# A lower bound for every wave function made of electron pairs in fixed orbitals: one C–O σ bond and one O–H σ bond of glycolic acid

Glycolic acid (C₂H₄O₃, SMILES OCC(=O)O, with its heavy atoms numbered from the left). Bond lengths in Å: O1–C2 1.40; O1–H6 0.97. We keep 4 electrons in 4 localized RHF/6-31G orbitals, and freeze the other 36. Filled in the mean field: 1 = σ(O1–C2), 2 = σ(O1–H6). Empty: 3 = σ*(O1–H6), 4 = σ*(O1–C2).

H = Σ h_pq E_pq + ½ Σ (pq|rs) (E_pq E_rs − δ_qr E_ps), where E_pq = a†_p↑ a_q↑ + a†_p↓ a_q↓. It is defined by these rounded integrals, in units of 10 millihartree, with h_pq = h_qp and (pq|rs) = (qp|rs) = (rs|pq). Any others are zero.
h11 = −282, h22 = −290, h33 = −159, h44 = −163, h12 = −31, h13 = −2, h14 = −36, h23 = −34, h24 = −6, h34 = −2
(11|11) = 79, (11|22) = 55, (11|33) = 47, (11|44) = 69, (22|22) = 84, (22|33) = 71, (22|44) = 50, (33|33) = 68, (33|44) = 43, (44|44) = 67
(12|12) = 3, (13|13) = 2, (14|14) = 18, (23|23) = 18, (24|24) = 2, (34|34) = 2
(11|12) = 4, (11|13) = −1, (11|14) = 9, (11|23) = 13, (11|24) = 3, (11|34) = −1, (22|12) = 3, (22|13) = 2, (22|14) = 15, (22|23) = 9, (22|34) = −1, (33|12) = 1, (33|13) = 2, (33|14) = 12, (33|23) = 1, (33|34) = −1, (44|12) = 3, (44|13) = −1, (44|14) = 3, (44|23) = 12, (44|24) = 3, (44|34) = −2
(12|13) = 2, (12|14) = 1, (12|23) = 2, (12|24) = 2, (12|34) = 2, (13|23) = −2, (13|24) = 1, (13|34) = 2, (14|23) = 7, (14|34) = −1, (23|34) = −1, (24|34) = 2

Proved bounds are rounded outwards, the gaps between them come from the printed numbers, and a number after “at most” is rounded up. Means, estimates and other approximate numbers below are rounded one at a time, so a list of them can miss its exact total in the last digit, and one that shows as zero may just be small.

Let E be the lowest energy of 4 electrons among states in which each of these orbitals is either empty or doubly occupied (seniority zero). They include perfect pairing, the antisymmetrized geminal power and pair coupled cluster in these orbitals, so a lower bound on E limits the expectation value of H in any of those wave functions.

## Pairs as hard-core bosons

Let b_p = a_p↓ a_p↑ and N_p = b_p†b_p, which is 0 or 1. The b of different orbitals commute, and b_p b_p† = 1 − N_p. On these states
H = Σ_p (2 h_pp + (pp|pp)) N_p + Σ_{p<q} (4 (pp|qq) − 2 K_pq) N_p N_q + Σ_{p<q} K_pq (b_p†b_q + b_q†b_p),
with K_pq = (pq|pq). Count departures from the mean-field state Φ by x_i = 1 − N_i for its filled orbitals and x_a = N_a for its empty ones. Then the first two sums are
D = −767 + 271 x1 + 282 x2 + 182 x3 + 177 x4 + 214 x1x2 − 184 x1x3 − 240 x1x4 − 248 x2x3 − 196 x2x4 + 168 x3x4

## A trial state

Moving a pair from i to a raises D by some Δ. If that were the only excitation, it would have the amplitude −t, with t = K/(Δ/2 + √(Δ²/4 + K²)), and would lower the energy by K t. These are the main ones.

| i → a | K | Δ | t | K t |
| --- | --- | --- | --- | --- |
| 1 → 3 | 2 | 269 | 0.007 | 0.01 |
| 1 → 4 | 18 | 208 | 0.086 | 1.55 |
| 2 → 3 | 18 | 216 | 0.083 | 1.49 |
| 2 → 4 | 2 | 263 | 0.008 | 0.02 |

Tuning the amplitudes numerically for the lowest energy gives
ψ = exp(−0.01 b3†b1 − 0.09 b4†b1 − 0.08 b3†b2 − 0.01 b4†b2) Φ.
Summing exactly over its 6 configurations gives ⟨x⟩ ≈ (0.008, 0.006, 0.006, 0.008). D has the mean −763.9025 and the hops −6.1377, both rounded up, so E ≤ −770.04.

## A nearly linear bound on D

The squares will need a positive multiple of each x, so first get rid of most of D's products. They are large, but they are nearly those of the square of the total charge. With y_i = −x_i and y_a = x_a, the sum Σ y is zero, so we may subtract (Σ λ_p y_p)(Σ y). That takes λ_p + λ_q from the coefficient of each y_p y_q, and λ_p from that of x_p, as x² = x. If every y_p y_q had the same coefficient, taking each λ to be half of it would remove them all. In general we tune the λ numerically for the best final bound, together with the bounds on the products that remain. That tuning allows the square of any combination of the b, or of the b†, and not only the simpler squares in the next section. Tuning the λ, with general squares and nothing rounded, reaches a lower bound of about −770.06 (computed, not proved). With
λ = (102, 112, 83, 85),
D = −767 + 169 x1 + 170 x2 + 99 x3 + 92 x4 + x1x3 − 53 x1x4 − 53 x2x3 + x2x4
Keep each positive product k_ia x_i x_a whose filled and empty orbitals are joined by a hop, and drop the other positive products. Bound each negative one by its own x, using x_p (1 − x_q) ≥ 0:
−53 x1x4 ≥ −28 x1 − 25 x4, −53 x2x3 ≥ −25 x2 − 28 x3
That leaves
D ≥ −767 + 141 x1 + 145 x2 + 71 x3 + 67 x4 + x1x3 + x2x4

## Squares that vanish to first order

To first order in its amplitudes, a state like ψ is annihilated by B_i = b_i† + Σ_a t_ia b_a† and by B_a = b_a + Σ_i t_ia b_i. Subtract Σ z_p B_p†B_p from H. Subtract the square of b_i†b_a + t_ia too, with the weight k_ia, which uses up a kept product and costs k_ia t_ia². That removes the hop between i and a exactly if t_ia = K_ia/(z_i + z_a + k_ia). The squares of the B also contain z_p x_p + r_p (1 − x_p), where r_p = Σ_q z_q t_pq², which we round up, and the r are what lowers the bound. A hop c between two filled or two empty orbitals becomes a square when |c| (x_p + x_q) is added, so that is taken from the x too. The z should be as large as all this allows. Subtracting μ Σ y trades the filled orbitals' coefficients against the empty ones'. The numerically tuned value μ = −37 leaves room for
z = (101.9, 105.9, 106.9, 102.9)
B1 = b1† + (2/209.8) b3† + (18/204.8) b4†
B2 = b2† + (18/212.8) b3† + (2/209.8) b4†
B3 = b3 + (2/209.8) b1 + (18/212.8) b2
B4 = b4 + (18/204.8) b1 + (2/209.8) b2

The squares' cross terms also change the hops between two filled or two empty orbitals, to c = K_pq − Σ_s z_s t_ps t_qs. The table below adds up their unrounded sizes for each orbital, and rounds up. The c are about
2.83 for 1–2, 1.83 for 3–4

| orbital | coefficient of x, with μ | z | r | sizes of its leftover hops | what is left |
| --- | --- | --- | --- | --- | --- |
| 1 | 104 | 101.9 | 0.805 | 2.83 | 0.075 |
| 2 | 108 | 105.9 | 0.775 | 2.83 | 0.045 |
| 3 | 108 | 106.9 | 0.767 | 1.83 | 0.037 |
| 4 | 104 | 102.9 | 0.797 | 1.83 | 0.067 |

No leftover is negative. The terms k t² add up to at most 0.001. Hence E ≥ −767 − 0.805 − 0.775 − 0.767 − 0.797 − 0.001 = −770.145.

The lower bound is at most 0.11 below the upper bound. Evaluating each nonnegative part in ψ shows where that slack lies.

| part | slack |
| --- | --- |
| the squares for the filled orbitals | 0.00 |
| the squares for the empty orbitals | 0.00 |
| the squares for the leftover hops | 0.08 |
| the squares of the b_i†b_a + t | 0.00 |
| the products that were dropped or bounded | 0.01 |
| the leftover terms in x, and rounding | 0.00 |
| rounding of the total and of the rows above | 0.02 |

## Putting the other hops to work

A hop K between two filled or two empty orbitals was paid for by the plain square of b_p + b_q or its adjoint, which doesn't vanish on ψ. Use the square of B_p + B_q instead. It pays for part of the main hops as well, and should win back up to about K Σ_s (t_ps + t_qs)².

| hop | K | estimated gain |
| --- | --- | --- |
| 1–2 | 3 | 0.06 |
| 3–4 | 2 | 0.04 |

Do this for 1–2 and 3–4. So subtract Σ Z_pq B_p†B_q, where the matrix Z has z on its diagonal and these K off it, and is positive definite. The amplitudes must now solve Σ_j Z_ij t_ja + Σ_b t_ib Z_ba + k_ia t_ia = K_ia, and r_p = Σ t_pq Z_qs t_sp. With μ = −37, take
z = (104.6, 108.5, 108.5, 104.6)
B1 = b1† + 0.0074 b3† + 0.0859 b4†
B2 = b2† + 0.0828 b3† + 0.0074 b4†
B3 = b3 + 0.0074 b1 + 0.0828 b2
B4 = b4 + 0.0859 b1 + 0.0074 b2

The squares' cross terms also change the hops between two filled or two empty orbitals, to c = K_pq − Z_pq − Σ t_ps Z_su t_uq. The table below adds up their unrounded sizes for each orbital, and rounds up. The c are about
−0.15 for 1–2, −0.15 for 3–4

| orbital | coefficient of x, with μ | z | r | sizes of its leftover hops | what is left |
| --- | --- | --- | --- | --- | --- |
| 1 | 104 | 104.6 | 0.781 | 0.15 | 0.031 |
| 2 | 108 | 108.5 | 0.753 | 0.15 | 0.103 |
| 3 | 108 | 108.5 | 0.754 | 0.16 | 0.094 |
| 4 | 104 | 104.6 | 0.782 | 0.16 | 0.022 |

No leftover is negative. Rounding the amplitudes leaves hops between filled and empty orbitals whose sizes add up to at most 0.025. The terms k t² add up to at most 0.001. Hence E ≥ −767 − 0.781 − 0.753 − 0.754 − 0.782 − 0.025 − 0.001 = −770.096.

The lower bound is at most 0.06 below the upper bound. Evaluating each nonnegative part in ψ shows where that slack lies.

| part | slack |
| --- | --- |
| the squares for the filled orbitals | 0.00 |
| the squares for the empty orbitals | 0.00 |
| the squares for the leftover hops | 0.00 |
| the squares of the b_i†b_a + t | 0.00 |
| the products that were dropped or bounded | 0.01 |
| the leftover terms in x, and rounding | 0.03 |
| rounding of the total and of the rows above | 0.02 |

## Testing a natural-orbital functional

Piris's functional PNOF7 prescribes the means of x_p x_q and b_p†b_q directly, without a wave function. Pair the orbitals as 1–4 and 2–3, and let φ_p = √(⟨x_p⟩(1 − ⟨x_p⟩)). The two orbitals of a pair are excited together, with ⟨b_i†b_a⟩ = −φ_i. Orbitals of different pairs are excited independently, and yet have ⟨b_p†b_q⟩ = −φ_p φ_q. With ⟨x⟩ = 0.008 and 0.007 for the pairs, which is near its minimum, and 0 for any other orbital, its energy is about −770.17. That is below the bound, so no paired state has these means, and some part of the proof must be negative for them.

| part | value for PNOF7 |
| --- | --- |
| the squares for the filled orbitals | −0.06 |
| the squares for the empty orbitals | −0.05 |
| the squares for the leftover hops | 0.01 |
| the squares of the b_i†b_a + t | 0.00 |
| the products that were dropped or bounded | 0.00 |
| the leftover terms in x, and rounding | 0.03 |

## Is the true ground state paired?

Now allow any state, and let E′ be the lowest energy of all. Diagonalizing numerically gives E′ ≈ −770.828. That is below the lower bound on E, which suggests that the answer is no, but isn't a proof.

H is small enough to diagonalize numerically, so we use the ground state and its energy to choose a short trial state, allowing up to six configurations and 20 determinants in all. For an upper bound, mix these configurations, where |↑↓20⟩ means a†_1↑ a†_2↓ a†_3↑ a†_3↓ acting on the vacuum, and so on:
φ1 = |2200⟩
φ2 = |0202⟩
φ3 = |2020⟩
φ4 = |↑↑↓↓⟩ − |↑↓↑↓⟩ − |↓↑↓↑⟩ + |↓↓↑↑⟩
φ5 = |↑↓20⟩ − |↓↑20⟩
The determinant |2200⟩ has the energy −2·282 − 2·290 + 79 + 84 + 4·55 − 2·3 = −767. By the Slater–Condon rules, the lower triangle of ⟨φi|H + 767|φj⟩ is
φ1: 0
φ2: 18, 208
φ3: 18, 0, 216
φ4: 26, 24, 24, 958
φ5: 4, 0, −46, 10, 438
Take ψ′ = 50 φ1 − 4 φ2 − 4 φ3 − φ4 − φ5. Then ⟨ψ′|H + 767|ψ′⟩ = −9184 and ⟨ψ′|ψ′⟩ = 2538, so E′ ≤ −767 − 9184/2538 ≤ −770.61.

That is below the bound on E, so every paired wave function in these orbitals misses the true energy by at least 0.51.

## Result

So, rounding outwards, −770.10 ≤ E ≤ −770.04 is proved for this Hamiltonian. The window is 0.06 wide (about 0.60 millihartree), against the 3.04 by which the upper bound lies below the mean-field determinant. Diagonalizing in floating point gives E ≈ −770.05, which isn't part of the proof.

# The same method for one C–O σ bond and one O–H σ bond of glycolic acid with its O1–H6 bond stretched to 2.10 Å

Glycolic acid (C₂H₄O₃, SMILES OCC(=O)O, with its heavy atoms numbered from the left), with its O1–H6 bond stretched from 0.97 to 2.10 Å. Bond lengths in Å: O1–C2 1.40. We keep 4 electrons in 4 localized RHF/6-31G orbitals, and freeze the other 36. Filled in the mean field: 1 = σ(O1–C2), 2 = σ(O1–H6). Empty: 3 = σ*(O1–H6), 4 = σ*(O1–C2).

H = Σ h_pq E_pq + ½ Σ (pq|rs) (E_pq E_rs − δ_qr E_ps), where E_pq = a†_p↑ a_q↑ + a†_p↓ a_q↓. It is defined by these rounded integrals, in units of 10 millihartree, with h_pq = h_qp and (pq|rs) = (qp|rs) = (rs|pq). Any others are zero.
h11 = −266, h22 = −197, h33 = −132, h44 = −153, h12 = −17, h13 = 5, h14 = −31, h23 = −43, h24 = −4
(11|11) = 78, (11|22) = 51, (11|33) = 33, (11|44) = 69, (22|22) = 56, (22|33) = 43, (22|44) = 47, (33|33) = 53, (33|44) = 31, (44|44) = 67
(12|12) = 4, (13|13) = 2, (14|14) = 19, (23|23) = 16, (24|24) = 2, (34|34) = 1
(11|12) = 3, (11|13) = −3, (11|14) = 8, (11|23) = 16, (11|24) = 2, (11|34) = −1, (22|12) = 3, (22|14) = 12, (22|23) = 12, (22|24) = 1, (22|34) = −1, (33|13) = 2, (33|14) = 6, (33|23) = −6, (44|12) = 3, (44|13) = −3, (44|14) = 4, (44|23) = 15, (44|24) = 1, (44|34) = −1
(12|13) = 2, (12|14) = 1, (12|23) = 1, (12|24) = 2, (12|34) = 1, (13|14) = −1, (13|23) = −2, (13|24) = 1, (13|34) = 1, (14|23) = 7, (14|24) = 1, (14|34) = −1, (23|24) = 1, (23|34) = −1, (24|34) = 1

Let E be the lowest energy of 4 electrons among states in which each of these orbitals is either empty or doubly occupied (seniority zero).

## Pairs as hard-core bosons

On these states
H = Σ_p (2 h_pp + (pp|pp)) N_p + Σ_{p<q} (4 (pp|qq) − 2 K_pq) N_p N_q + Σ_{p<q} K_pq (b_p†b_q + b_q†b_p),
with K_pq = (pq|pq). Count departures from the mean-field state Φ by x_i = 1 − N_i for its filled orbitals and x_a = N_a for its empty ones. Then the first two sums are
D = −596 + 258 x1 + 142 x2 + 57 x3 + 183 x4 + 196 x1x2 − 128 x1x3 − 238 x1x4 − 140 x2x3 − 184 x2x4 + 122 x3x4

## A trial state

| i → a | K | Δ | t | K t |
| --- | --- | --- | --- | --- |
| 1 → 3 | 2 | 187 | 0.011 | 0.02 |
| 1 → 4 | 19 | 203 | 0.0928 | 1.76 |
| 2 → 3 | 16 | 59 | 0.254 | 4.06 |
| 2 → 4 | 2 | 141 | 0.014 | 0.03 |

Tuning the amplitudes numerically for the lowest energy gives
ψ = exp(−0.09 b4†b1 − 0.25 b3†b2 − 0.01 b4†b2) Φ.
Summing exactly over its 5 configurations gives ⟨x⟩ ≈ (0.008, 0.059, 0.059, 0.008). D has the mean −590.8828 and the hops −10.9477, both rounded up, so E ≤ −601.83.

## A nearly linear bound on D

With y_i = −x_i and y_a = x_a, the sum Σ y is zero, so we may subtract (Σ λ_p y_p)(Σ y). Tuning the λ, with general squares and nothing rounded, reaches a lower bound of about −601.84 (computed, not proved). With
λ = (110, 86, 24, 98),
D = −596 + 148 x1 + 56 x2 + 33 x3 + 85 x4 + 6 x1x3 − 30 x1x4 − 30 x2x3
Keep each positive product k_ia x_i x_a whose filled and empty orbitals are joined by a hop, and drop the other positive products. Bound each negative one by its own x, using x_p (1 − x_q) ≥ 0:
−30 x1x4 ≥ −30 x1, −30 x2x3 ≥ −30 x3
That leaves
D ≥ −596 + 118 x1 + 56 x2 + 3 x3 + 85 x4 + 6 x1x3

## Squares that vanish to first order

Subtract Σ z_p B_p†B_p from H. Subtract the square of b_i†b_a + t_ia too, with the weight k_ia, which uses up a kept product and costs k_ia t_ia². That removes the hop between i and a exactly if t_ia = K_ia/(z_i + z_a + k_ia). The numerically tuned value μ = −25 leaves room for
z = (90.2, 29.4, 29.4, 110)
B1 = b1† + (2/125.6) b3† + (19/200.2) b4†
B2 = b2† + (16/58.8) b3† + (2/139.4) b4†
B3 = b3 + (2/125.6) b1 + (16/58.8) b2
B4 = b4 + (19/200.2) b1 + (2/139.4) b2

The squares' cross terms also change the hops between two filled or two empty orbitals, to c = K_pq − Σ_s z_s t_ps t_qs. The table below adds up their unrounded sizes for each orbital, and rounds up. The c are about
3.72 for 1–2, 0.75 for 3–4

| orbital | coefficient of x, with μ | z | r | sizes of its leftover hops | what is left |
| --- | --- | --- | --- | --- | --- |
| 1 | 93 | 90.2 | 0.999 | 3.73 | 0.069 |
| 2 | 31 | 29.4 | 2.2 | 3.73 | 0.07 |
| 3 | 28 | 29.4 | 2.2 | 0.75 | 0.05 |
| 4 | 110 | 110 | 0.819 | 0.75 | 0.069 |

No leftover is negative. The terms k t² add up to at most 0.002. Hence E ≥ −596 − 0.999 − 2.2 − 2.2 − 0.819 − 0.002 = −602.22.

The lower bound is at most 0.39 below the upper bound.

| part | slack |
| --- | --- |
| the squares for the filled orbitals | 0.04 |
| the squares for the empty orbitals | 0.03 |
| the squares for the leftover hops | 0.31 |
| the squares of the b_i†b_a + t | 0.00 |
| the products that were dropped or bounded | 0.00 |
| the leftover terms in x, and rounding | 0.01 |

## Putting the other hops to work

A hop K between two filled or two empty orbitals was paid for by the plain square of b_p + b_q or its adjoint, which doesn't vanish on ψ. Use the square of B_p + B_q instead.

| hop | K | estimated gain |
| --- | --- | --- |
| 1–2 | 4 | 0.38 |
| 3–4 | 1 | 0.09 |

Do this for 1–2 and 3–4. So subtract Σ Z_pq B_p†B_q, where the matrix Z has z on its diagonal and these K off it, and is positive definite. The amplitudes must now solve Σ_j Z_ij t_ja + Σ_b t_ib Z_ba + k_ia t_ia = K_ia, and r_p = Σ t_pq Z_qs t_sp. With μ = −26, take
z = (92.7, 31.8, 30.8, 111.5)
B1 = b1† + 0.0069 b3† + 0.0928 b4†
B2 = b2† + 0.255 b3† + 0.0096 b4†
B3 = b3 + 0.0069 b1 + 0.255 b2
B4 = b4 + 0.0928 b1 + 0.0096 b2

The squares' cross terms also change the hops between two filled or two empty orbitals, to c = K_pq − Z_pq − Σ t_ps Z_su t_uq. The table below adds up their unrounded sizes for each orbital, and rounds up. The c are about
−0.18 for 1–2, −0.23 for 3–4

| orbital | coefficient of x, with μ | z | r | sizes of its leftover hops | what is left |
| --- | --- | --- | --- | --- | --- |
| 1 | 92 | 92.7 | 0.963 | 0.18 | 0.083 |
| 2 | 30 | 31.8 | 2.018 | 0.18 | 0.038 |
| 3 | 29 | 30.8 | 2.087 | 0.24 | 0.047 |
| 4 | 111 | 111.5 | 0.809 | 0.24 | 0.069 |

No leftover is negative. Rounding the amplitudes leaves hops between filled and empty orbitals whose sizes add up to at most 0.014. The terms k t² add up to at most 0.001. Hence E ≥ −596 − 0.963 − 2.018 − 2.087 − 0.809 − 0.014 − 0.001 = −601.892.

The lower bound is at most 0.07 below the upper bound.

| part | slack |
| --- | --- |
| the squares for the filled orbitals | 0.01 |
| the squares for the empty orbitals | 0.00 |
| the squares for the leftover hops | 0.03 |
| the squares of the b_i†b_a + t | 0.00 |
| the products that were dropped or bounded | 0.00 |
| the leftover terms in x, and rounding | 0.02 |
| rounding of the total and of the rows above | 0.01 |

## Testing a natural-orbital functional

Piris's functional PNOF7 prescribes the means of x_p x_q and b_p†b_q directly, without a wave function. Pair the orbitals as 1–4 and 2–3, and let φ_p = √(⟨x_p⟩(1 − ⟨x_p⟩)). With ⟨x⟩ = 0.011 and 0.066 for the pairs, which is near its minimum, and 0 for any other orbital, its energy is about −602.24. That is below the bound, so no paired state has these means, and some part of the proof must be negative for them.

| part | value for PNOF7 |
| --- | --- |
| the squares for the filled orbitals | −0.32 |
| the squares for the empty orbitals | −0.11 |
| the squares for the leftover hops | 0.05 |
| the squares of the b_i†b_a + t | 0.00 |
| the products that were dropped or bounded | 0.00 |
| the leftover terms in x, and rounding | 0.02 |
| rounding of the total and of the rows above | 0.01 |

## Is the true ground state paired?

Now allow any state, and let E′ be the lowest energy of all. Diagonalizing numerically gives E′ ≈ −604.155. That is below the lower bound on E, which suggests that the answer is no, but isn't a proof.

H is small enough to diagonalize numerically, so we use the ground state and its energy to choose a short trial state, allowing up to six configurations and 20 determinants in all. For an upper bound, mix these configurations, where |2↑↓0⟩ means a†_1↑ a†_1↓ a†_2↑ a†_3↓ acting on the vacuum, and so on:
φ1 = |2200⟩
φ2 = |2020⟩
φ3 = |0202⟩
φ4 = |2↑↓0⟩ − |2↓↑0⟩
φ5 = |↑↓20⟩ − |↓↑20⟩
φ6 = |↑↑↓↓⟩ − 2|↑↓↑↓⟩ + |↑↓↓↑⟩ + |↓↑↑↓⟩ − 2|↓↑↓↑⟩ + |↓↓↑↑⟩
The determinant |2200⟩ has the energy −2·266 − 2·197 + 78 + 56 + 4·51 − 2·4 = −596. By the Slater–Condon rules, the lower triangle of ⟨φi|H + 596|φj⟩ is
φ1: 0
φ2: 16, 59
φ3: 19, 0, 203
φ4: −2, −38, 0, 68
φ5: 4, −24, 0, −4, 222
φ6: 42, 36, 36, −42, 18, 1656
Take ψ′ = 50 φ1 − 16 φ2 − 4 φ3 − 7 φ4 − 3 φ5 − φ6. Then ⟨ψ′|H + 596|ψ′⟩ = −21886 and ⟨ψ′|ψ′⟩ = 2900, so E′ ≤ −596 − 21886/2900 ≤ −603.54.

That is below the bound on E, so every paired wave function in these orbitals misses the true energy by at least 1.64.

## Result

So, rounding outwards, −601.90 ≤ E ≤ −601.83 is proved for this Hamiltonian. The window is 0.07 wide (about 0.70 millihartree), against the 5.83 by which the upper bound lies below the mean-field determinant. Diagonalizing in floating point gives E ≈ −601.84, which isn't part of the proof.